Temple's inequality for a three-term power-law potential on the half-line

(a) A particle on the half-line x > 0, with ψ(0) = 0, has H = −d²/dx² + V with V = x²/10 + 2x − 1/x (ħ²/2m = 1). E₀ is its lowest energy. Enclose E₀ from the mean and variance of H in simple states, with a proved bound on the next level.
(b) As in (a), with V = x²/10 + 2x − 2/x.
(c) As in (a), with V = x²/10 + 2x − 16/x.

Bounds are rounded outwards (lower ones down, upper ones up), and energy variances are rounded up. Gaps and percentages come from the rounded numbers as printed.

(a) Writing ψ = xf(x) makes f a radial function in 3 dimensions, with ∇²f = f″ + 2f′/x and weight x².

Let E₁ be the next level. The Coulomb potential V₀ = −6/x has levels eₙ = −9/(n + 1)². Since
  x(V − V₀ − 13/2) = x³/10 + 2x² − 13x/2 + 5 = (x − 3/2)²(x/10 + 177/80) + (7/80)(x − 1/2)² ≥ 0
min–max gives E₁ ≥ −9/4 + 13/2 = 17/4.

If E₁ ≥ ρ, then (H − E₀)(H − ρ) ≥ 0, so a state of mean energy η < ρ and variance σ² gives Temple's bounds η − σ²/(ρ − η) ≤ E₀ ≤ η. Take ρ = 17/4.

For f = (1 + 2x)φ with φ = e^(−2x), (H − 3)f = (x³/5 + 41x²/10 − 12x + 7 − 1/x)φ. Averaging over the normalized φ², ⟨xⁿ⁺¹⟩/⟨xⁿ⟩ = (n + 3)/4, so ⟨1/x²⟩ = 8, ⟨1/x⟩ = 2, ⟨x⟩ = 3/4, ⟨x²⟩ = 3/4, ⟨x³⟩ = 15/16, ⟨x⁴⟩ = 45/32, ⟨x⁵⟩ = 315/128 and ⟨x⁶⟩ = 315/64. Then
  ‖f‖² = ⟨4x² + 4x + 1⟩ = 3 + 3 + 1 = 7
  (f, (H − 3)f) = ⟨2x⁴/5 + 42x³/5 − 199x²/10 + 2x + 5 − 1/x⟩ = 9/16 + 63/8 − 597/40 + 3/2 + 5 − 2 = −159/80
  ‖(H − 3)f‖² = ⟨x⁶/25 + 41x⁵/25 + 1201x⁴/100 − 478x³/5 + 201x² − 881x/5 + 73 − 14/x + 1/x²⟩ = 63/320 + 2583/640 + 10809/640 − 717/8 + 603/4 − 2643/20 + 73 − 28 + 8 = 991/320
so η = 3 + (−159/80)/7 = 1521/560 and σ² = (991/320)/7 − (159/560)² < 0.362. Thus E₀ ≥ 1521/560 − 0.362/(17/4 − 1521/560) > 2.480.

So 2.480 ≤ E₀ ≤ 2.717, a gap of 13% of the kinetic energy (1.81). Numerically (uncertified) E₀ ≈ 2.6907. On the same scale the lower bound misses it by 12%, and the upper by 1.5%. With the numerical E₁ ≈ 6.191 for ρ, this state would give about 2.6119 (uncertified).

(b) The Coulomb potential V₀ = −6/x has levels eₙ = −9/(n + 1)². Since
  x(V − V₀ − 29/5) = x³/10 + 2x² − 29x/5 + 4 = (x − 4/3)²(x/10 + 9/4) + x²/60 + x/45 ≥ 0
min–max gives E₁ ≥ −9/4 + 29/5 = 71/20.

Take ρ = 71/20.

For f = φ = e^(−3x/2), (H + 9/4)f = (x²/10 + 2x + 1/x)φ. Averaging over the normalized φ², ⟨xⁿ⁺¹⟩/⟨xⁿ⟩ = (n + 3)/3, so ⟨1/x²⟩ = 9/2, ⟨1/x⟩ = 3/2, ⟨x⟩ = 1, ⟨x²⟩ = 4/3, ⟨x³⟩ = 20/9 and ⟨x⁴⟩ = 40/9. Then
  (f, (H + 9/4)f) = ⟨x²/10 + 2x + 1/x⟩ = 2/15 + 2 + 3/2 = 109/30
  ‖(H + 9/4)f‖² = ⟨x⁴/100 + 2x³/5 + 4x² + x/5 + 4 + 1/x²⟩ = 2/45 + 8/9 + 16/3 + 1/5 + 4 + 9/2 = 449/30
so η = −9/4 + 109/30 = 83/60 and σ² = 449/30 − (109/30)² = 1589/900. Thus E₀ ≥ 83/60 − (1589/900)/(71/20 − 83/60) = 739/1300 > 0.56.

So 0.56 ≤ E₀ ≤ 1.39, a gap of 33% of the kinetic energy (2.55). Numerically (uncertified) E₀ ≈ 1.255. On the same scale the lower bound misses it by 27%, and the upper by 5.3%. With the numerical E₁ ≈ 5.312 for ρ, this state would give about 0.934 (uncertified).

(c) The Coulomb potential V₀ = −16/x has levels eₙ = −64/(n + 1)². Since
  V − V₀ = x²/10 + 2x ≥ 0
min–max gives E₁ ≥ −16.

Take ρ = −16.

For f = φ = e^(−8x), (H + 64)f = (x²/10 + 2x)φ. Averaging over the normalized φ², ⟨xⁿ⁺¹⟩/⟨xⁿ⟩ = (n + 3)/16, so ⟨x⟩ = 3/16, ⟨x²⟩ = 3/64, ⟨x³⟩ = 15/1024 and ⟨x⁴⟩ = 45/8192. Then
  (f, (H + 64)f) = ⟨x²/10 + 2x⟩ = 3/640 + 3/8 = 243/640
  ‖(H + 64)f‖² = ⟨x⁴/100 + 2x³/5 + 4x²⟩ = 9/163840 + 3/512 + 3/16 = 31689/163840
so η = −64 + 243/640 = −40717/640 and σ² = 31689/163840 − (243/640)² < 0.0493. Thus E₀ ≥ −40717/640 − 0.0493/(−16 + 40717/640) > −63.62135.

So −63.62135 ≤ E₀ ≤ −63.62031, a gap of 0.0016% of the kinetic energy (64.4). Numerically (uncertified) E₀ ≈ −63.621080. On the same scale the lower bound misses it by 0.00042%, and the upper by 0.0012%. With the numerical E₁ ≈ −14.47 for ρ, this state would give about −63.621316 (uncertified).